Ising network of six spins with a staggered mode

With Pauli matrices X, Y, Z, and no cut-off on the quanta, whose energy is the unit,
H = h + a†a + gV(a + a†), g = 0.3,
h = 0.5(X₁ + X₂ + X₃ + X₄ + X₅ + X₆) + 0.25(Z₁Z₂ + Z₁Z₅ + Z₂Z₃ + Z₂Z₆ + Z₃Z₄ + Z₃Z₆ + Z₄Z₅ + Z₄Z₆),
V = Z₁ − Z₂ + Z₃ + Z₄ − Z₅ + Z₆.
Enclose the lowest energy E.

Bounds are rounded outwards (lower ones down, upper ones up). Gaps come from the printed numbers.

h has the lowest level −3.214. With |A|² = A†A, dropping |a + gV|² leaves h − 0.09V² ≥ −4.578, where
V² = 6 − 2(Z₁Z₂ − Z₁Z₃ − Z₁Z₄ + Z₁Z₅ − Z₁Z₆ + Z₂Z₃ + Z₂Z₄ − Z₂Z₅ + Z₂Z₆ − Z₃Z₄ + Z₃Z₅ − Z₃Z₆ + Z₄Z₅ − Z₄Z₆ + Z₅Z₆).
The bound ignores the commutators
C = [h, V] = −i(Y₁ − Y₂ + Y₃ + Y₄ − Y₅ + Y₆),
D = [V, C] = −2(X₁ + X₂ + X₃ + X₄ + X₅ + X₆),
C†C = 6 − 2(Y₁Y₂ − Y₁Y₃ − Y₁Y₄ + Y₁Y₅ − Y₁Y₆ + Y₂Y₃ + Y₂Y₄ − Y₂Y₅ + Y₂Y₆ − Y₃Y₄ + Y₃Y₅ − Y₃Y₆ + Y₄Y₅ − Y₄Y₆ + Y₅Y₆).

Eigenstates have ⟨[H, Va]⟩ = ⟨(C − V)a − gV²⟩ = 0. Adding cg times this and its adjoint turns the square into |a + g(1 − c)V − gcC|², and leaves h − g²[(1 + c²)V² − c(1 − c)D + c²C†C]. Its lowest level, a lower bound on E for any c, is at least −4.562 at c = 0.03, −4.556 at 0.05, −4.551 at 0.1, −4.563 at 0.15 and −4.595 at 0.2 (near the best of eleven values tried, 20 ms in all). For c = 0.1 the operator is
h − 0.0909V² + 0.0081D − 0.0009C†C = −0.5508 + 0.4838(X₁ + X₂ + X₃ + X₄ + X₅ + X₆) + 0.0018(Y₁Y₂ − Y₁Y₃ − Y₁Y₄ + Y₁Y₅ − Y₁Y₆ + Y₂Y₃ + Y₂Y₄ − Y₂Y₅ + Y₂Y₆ − Y₃Y₄ + Y₃Y₅ − Y₃Y₆ + Y₄Y₅ − Y₄Y₆ + Y₅Y₆) + 0.4318(Z₁Z₂ + Z₁Z₅ + Z₂Z₃ + Z₂Z₆ + Z₄Z₅) − 0.1818(Z₁Z₃ + Z₁Z₄ + Z₁Z₆ − Z₂Z₄ + Z₂Z₅ − Z₃Z₅ − Z₅Z₆) + 0.0682(Z₃Z₄ + Z₃Z₆ + Z₄Z₆).

The adiabatic bound works with the coordinate q = (a + a†)/2 instead. The zero-point energy of an oscillator of frequency κ gives a†a ≥ (1 − κ²)q² − (1 − κ)/2, and what is left can be minimized at each q. The lowest level of h + 0.6qV is concave in q, so it lies above its chords, and its slope is at most 3.6 in size. At q = 0, ±0.4, …, ±2.4 it is at least −3.215, −3.671, −4.595, −5.722, −6.965, −8.275, −9.625. With κ = 0.1 the worst piece is −1.725 − 3.275q + 0.99q² − 0.45, at q ≈ 1.654, so E ≥ −4.884. A finer and wider grid gives −4.881 at κ = 0.1, and a coherent state at q = 1.6 gives E ≤ −4.404.

Ritz gives −3.603 with 1 quantum, −3.889 with 2, −4.253 with 4, −4.4395 with 8 and −4.4474043 with 16. From below, E ≥ x if every 64×64 pivot Fₙ = h + n − x − (n + 1)g²VFₙ₊₁⁻¹V is positive, where a completed square shows Fₙ ≥ n/2 for large n. With that and Ritz at 26 quanta, E is in [−4.4474045, −4.4474044] (0.1 s). Relative to the shift from h's level (≈ 1.23) the gaps are 11% (square), 8.4% (commutator) and 35% (adiabatic).

uncertified means | h | V² | D | C†C
lowest level at c = 0 | −2.23 | 26.03 | 6.88 | 3.42
at c = 0.1 | −2.16 | 26.86 | 6.55 | 3.65
Ritz state, with ⟨a†a⟩ ≈ 2.4 | −1.92 | 28.64 | 5.55 | 5.91

As g varies, with the lower bounds on the left:
g | square | commutator (c) | adiabatic (κ) | E | coherent state
0.075 | −3.257 | −3.250 (0.25) | −3.275 (0.88) | [−3.239, −3.238] | −3.214
0.15 | −3.404 | −3.376 (0.2) | −3.465 (0.6) | [−3.330, −3.329] | −3.214
0.225 | −3.752 | −3.709 (0.15) | −3.904 (0.25) | [−3.597, −3.596] | −3.467
0.3 | −4.578 | −4.551 (0.1) | −4.881 (0.1) | [−4.448, −4.447] | −4.404
0.45 | −8.148 | −8.138 (0.03) | −8.580 (0.05) | [−8.096, −8.095] | −8.084
0.6 | −13.662 | −13.657 (0.02) | −14.129 (0) | [−13.632, −13.631] | −13.622